Lower bounds from smaller clusters, for a biexciton with hole masses 5 and 1 and electron mass 1

Four point charges move in continuous three-dimensional space, with H = Σ pᵢ²/2mᵢ + Σᵢ<ⱼ qᵢqⱼ/rᵢⱼ and ħ = 1. Particles 1 to 4 have charges +1, +1, −1, −1 and masses 5, 1, 1, 1. E is the bottom of the spectrum, at zero total momentum, with identical particles symmetric in space. Labels such as 13 name groups of particles. Bound E by splitting H.

Bounds are rounded outwards (lower ones down, upper ones up). Gaps, and percentages of them, come from the printed numbers.

If H is split into pieces, E is at least the sum of their ground energies. An attraction −g/r with kinetic energy νk²/2, where the momentum k is conjugate to the separation, has the ground energy −g²/(2ν). An isolated pair has ν = 1/mᵢ + 1/mⱼ:
attracting pairs | g | ν | energy alone
13, 14 | 1 | 1.2 | −5/12
23, 24 | 1 | 2 | −0.25

Drop the repulsions (12, 34) and divide each particle's kinetic energy equally among its attractions. Rounded down, the pairs get ν₁₃ = ν₁₄ = 0.6; ν₂₃ = ν₂₄ = 1, so E ≥ −½[2 × 1/0.6 + 2 × 1/1] ≥ −2.6667. Better, particle 1 gives 0.5 to 13 and 0.5 to 14; 2 gives 0.5 to 23 and 0.5 to 24; 3 gives 0.7 to 13 and 0.3 to 23; 4 gives 0.7 to 14 and 0.3 to 24. Then ν₁₃ = ν₁₄ = ν₂₃ = ν₂₄ = 0.8, and E ≥ −½[4 × 1/0.8] = −2.5000.

At zero total momentum p₁ can be eliminated, and any combination Σcₙpₙ with cⱼ − cᵢ = 1 (and c₁ = 0) is conjugate to the separation of i and j. A semidefinite program picks
k₁₃ = 0.359p₂ + p₃ + 0.162p₄, ν₁₃ = 0.97
k₁₄ = 0.359p₂ + 0.162p₃ + p₄, ν₁₄ = 0.97
k₂₃ = −0.615p₂ + 0.385p₃ − 0.118p₄, ν₂₃ = 1.252
k₂₄ = −0.615p₂ − 0.118p₃ + 0.385p₄, ν₂₄ = 1.252
To three decimals, Σνk² is 1.197p₂² + 1.198p₃² + 1.198p₄² + 0.398p₂·p₃ + 0.398p₂·p₄ + 0.401p₃·p₄, and twice the kinetic energy is 1.2p₂² + 1.2p₃² + 1.2p₄² + 0.4p₂·p₃ + 0.4p₂·p₄ + 0.4p₃·p₄. Unrounded, the latter minus the former is positive semidefinite. So E ≥ −½[2 × 1/0.97 + 2 × 1/1.252] ≥ −1.8297.

A triple can also keep part of a repulsion. Each takes a positive part of the kinetic form, which fixes its three ν (rounded here, with their shares of the isolated values; the rest of each is spent in triples that lack that pair). Its energy is at least inf (hφ)/φ for its Hamiltonian h and any φ > 0 (Barta). Here log φ is a polynomial of 255 terms in compactified distances, and Bernstein expansions verify the infimum. With optimized shares:
134: potential −0.61/r₁₃ − 0.61/r₁₄ + 0.66/r₃₄, with ν₁₃ = 0.6330 (53%), ν₁₄ = 0.6330 (53%), ν₃₄ = 0.5228 (26%). Its pair 13 alone would have −0.2939, and the triple is above −0.29810.
234: potential −0.35/r₂₃ − 0.35/r₂₄ + 0.34/r₃₄, with ν₂₃ = 0.6636 (33%), ν₂₄ = 0.6636 (33%), ν₃₄ = 0.0269 (1.3%). Its pair 23 alone would have −0.09230, and the triple is above −0.10878.
123 (and likewise 124): potential −0.39/r₁₃ − 0.65/r₂₃ + 0.5/r₁₂, with ν₁₃ = 0.5391 (45%), ν₂₃ = 1.1117 (56%), ν₁₂ = 0.1581 (13%). Its pair 23 alone would have −0.1900, and the triple is above −0.19155.
So E ≥ −0.29810 − 0.10878 − 2 × 0.19155 ≥ −0.7900.

Alternatively, keep all six forces. At each distance R of its nuclei, a hydrogen molecule's electrons lie above the clamped curve W(R), which includes 1/R and is bounded below separately. Let −ε(s) be the resulting lower bound on the nuclear motion sk²/2 + W, so that ε(0) = 1.1746. Let 3 and 4 play the molecule's electrons, with an inverse mass of at least a = 1, and keep only the relative motion of 1 and 2, whose inverse masses, rounded down, add up to ν = 1.2. Scaling gives s = ν/a ≥ 1.2, and E ≥ −ε/a = −1.0118/1 ≥ −1.0118. Better, give a share θ of the whole potential to this molecule, with a = 0.996, and the rest to a second, of opposite charges, in which 1 and 2 play the electrons, with inverse mass b = 0.2. What is left lets the nuclei vibrate with s = (1.2 − 2b)/a ≥ 0.8 and (2 − 2a)/b ≥ 0.04. So E ≥ −1.0118θ²/a − 1.1181(1 − θ)²/b, whose maximum, near θ = 0.846, is at least −0.8597. The value ε = 1.0118 isn't set by the well, but is all that is proved about W beyond R = 170.

From above, 200 correlated Gaussians give E ≤ −0.6933, in ball arithmetic. Relative to that energy:
pieces | E ≥ | gap | seconds
pairs, equal shares | −2.6667 | 285% | –
pairs, tuned shares | −2.5000 | 261% | –
pairs, mixed momenta | −1.8297 | 164% | 0.02
triples | −0.7900 | 14% | 57
one hydrogen molecule | −1.0118 | 46% | –
two hydrogen molecules | −0.8597 | 24% | –
Thus −0.7900 ≤ E ≤ −0.6933, from the row for triples. Triples close 91% of the gap that pairs leave.

The rest is uncertified. The triples' own trial energies add up to −0.7833, so up to about 6.9% of their gap comes from bounding them, and the rest from the splitting. With the repulsions dropped, the best triples would give about −1.77. In the Gaussian state the repulsion is 0.301 (12) and 0.309 (34), or 54% of the pairs' gap of 1.1364. Each triple's mean in that state exceeds its bound. The last column is the loss, relative to |E|, of the best splitting without that triple and its copies.
triple | mean | excess, over all copies | loss without it
134 | −0.27159 | 0.02651 | 25%
234 | −0.08352 | 0.02526 | 14%
123 (×2) | −0.16912 | 0.04486 | 63%

The relaxations' optimal ⟨1/r⟩, beside the Gaussian state's:
pairs | coupling | pairs' optimum | triples' optimum | Gaussians
12 | +1 | dropped | 0.29 | 0.301
13, 14 | −1 | 1.03 | 0.62 | 0.599
23, 24 | −1 | 0.799 | 0.43 | 0.399
34 | +1 | dropped | 0.25 | 0.309